Moment hierarchy for the transverse-field Ising antiferromagnet on the stacked triangular lattice, J = (1, 0.6), h = 1

Spins 1/2 with Pauli matrices X, Y, Z sit on the infinite stacked triangular lattice (identical layers directly above each other). Its 3D cell has one site (A), and A(1,0,0) is A shifted by (1,0,0) cells. Each cell's four bonds form two symmetry classes:
class 1, J₁ = 1: A–A(1,0,0), A–A(0,1,0), A–A(1,−1,0) (in a layer, making sheets)
class 2, J₂ = 0.6: A–A(0,0,1) (between layers, making chains)
H = Σ J ZᵢZⱼ − h Σ Xᵢ counts each bond once, with h = 1. Bound the ground-state energy per site, e.

Bounds and proved ranges are rounded outwards (lower ends down, upper ends up). Gaps and percentages come from the printed numbers.

Let z₁, z₂ be the means of ⟨ZZ⟩ over each class and x that of ⟨X⟩ over the sites. Then e = 3z₁ + 0.6 z₂ − x. A site's X term anticommutes with its half of its bonds, of norm 3.6. Their squares add, so e ≥ −√(1² + 3.6²) ≥ −3.7364.

Any state bounds e from above. These repeat a unit along the given cell vectors, perhaps with commuting or disjoint gates on top, so that interval arithmetic can evaluate them on the infinite lattice.
optimized unit | repeated by | e ≤
six unentangled spins | (2,−1,0) (1,1,0) (0,0,2) | −1.8453
six spins with 24 commuting gates exp(−iθSᶻSᶻ), one a bond, in local axes | (2,−1,0) (1,1,0) (0,0,2) | −1.8634
one 6-site cluster | (2,−1,0) (1,1,0) (0,0,2) | −1.8518
one 6-site cluster joined by two 3-site gates | (2,−1,0) (1,1,0) (0,0,2) | −1.8569

The matrix ⟨P†Q⟩ over any list of operators is positive semidefinite in every state. A ground state averaged over symmetries keeps its energy, so entries can be equated under translations and 24 point operations, and many vanish or coincide by spin symmetries and time reversal. Optimizing over the remaining entries, or moments, is a semidefinite program, whose dual certificate is verified in interval arithmetic. The list is centred on A, with 1 included, and reach is the sum of an operator's sites' distances from the centre, in bonds. For example, with A, A(1,0,0), A(0,0,1), A(−1,0,0) as sites 0 to 3, the matrix's real part includes
P \ Q | Z₀ | Z₁ | Z₂ | Z₃ | iY₀
Z₀ | 1 | z₁ | z₂ | z₁ | x
Z₁ | z₁ | 1 | ⟨Z₁Z₂⟩ | ⟨Z₁Z₃⟩ | 0
Z₂ | z₂ | ⟨Z₁Z₂⟩ | 1 | ⟨Z₁Z₂⟩ | 0
Z₃ | z₁ | ⟨Z₁Z₃⟩ | ⟨Z₁Z₂⟩ | 1 | 0
iY₀ | x | 0 | 0 | 0 | 1

rung | operators added (how many) | moments | e ≥ | relative gap to −1.8634 | uncertified z₁, z₂, x | seconds
1 | X, Y, Z to reach 1 (27); H's own bond strings to reach 1 (8) | 25 | −2.2565 | 21% | −0.47, −0.92, 0.31 | <0.1
2 | X, Y, Z to reach 3 (273); H's own bond strings to reach 4 (82) | 297 | −2.0078 | 7.7% | −0.33, −0.69, 0.59 | 0.4
3 | other Pauli strings on bonds to reach 2 (112) | 670 | −1.9055 | 2.3% | −0.32, −0.72, 0.51 | 1
4 | other Pauli strings on bonds to reach 4 (656) | 1857 | −1.8980 | 1.9% | −0.32, −0.72, 0.51 | 10

Starting from rung 3's −1.9055, each group of operators is either dropped or extended by one shell, and the extensions' gains were used to choose rung 4:
operators | e ≥ if dropped | next reach (how many) | moments | e ≥ if extended
X, Y, Z | −1.9499 | 4 (567) | 1042 | −1.9041
H's own bond strings | −2.2207 | 5 (198) | 906 | −1.9047
other Pauli strings on bonds | −2.0078 | 3 (464) | 1492 | −1.8985
Dropping H's own bond strings costs most, 0.3152 or 749% of that rung's gap. Of the extensions that were run, that of other Pauli strings on bonds gains most, 0.007 or 17% of that rung's gap.

Rung 4 raises the −3.7364 found by hand to −1.8980, with a separate certificate that isn't printed. So −1.8980 ≤ e ≤ −1.8634, which is 0.0181 to 0.0527 below the unentangled state's −1.8453. Diagonalizing 16 sites with periods (2,0,1) (2,−2,−1) (0,2,−2) gives an uncertified −1.7599, which the upper bound rules out for the infinite lattice. Minimizing and maximizing a mean under rung 3 and e ≤ −1.8634 bounds it too.
symmetry-averaged mean | rung 4, uncertified | best trial state | proved range
z₁ | −0.320 | −0.318 | −0.334 to −0.285
z₂ | −0.722 | −0.747 | −0.868 to −0.553
x | 0.505 | 0.462 | 0.354 to 0.641
ZZ on A–A(1,0,1) (2 steps) | 0.310 | not run | 0.239 to 0.372
ZZ on A–A(1,1,0) (2 steps) | 0.639 | not run | 0.213 to 0.850
ZZ on A–A(1,1,1) (3 steps) | −0.639 | not run | −0.853 to −0.197
ZZ on A–A(2,0,1) (3 steps) | 0.282 | not run | not run
ZZ on A–A(1,1,2) (4 steps) | 0.640 | not run | not run

At other values of h, rung 3 and a state with commuting gates, its repeating unit and angles chosen afresh for each row, give these bounds, beside the rung's uncertified means:
h | e ≥ | e ≤ | relative gap | z₁ | z₂ | x | ZZ on A–A(1,0,1)
0.25 | −1.6214 | −1.6187 | 0.17% | −0.33 | −0.96 | 0.17 | 0.33
0.5 | −1.6866 | −1.6731 | 0.81% | −0.33 | −0.87 | 0.34 | 0.33
0.75 | −1.7855 | −1.7572 | 1.6% | −0.33 | −0.79 | 0.44 | 0.32
1.25 | −2.0403 | −1.9872 | 2.7% | −0.31 | −0.67 | 0.56 | 0.30
1.5 | −2.1869 | −2.1258 | 2.9% | −0.30 | −0.62 | 0.61 | 0.28
2 | −2.5098 | −2.4422 | 2.8% | −0.27 | −0.54 | 0.68 | 0.25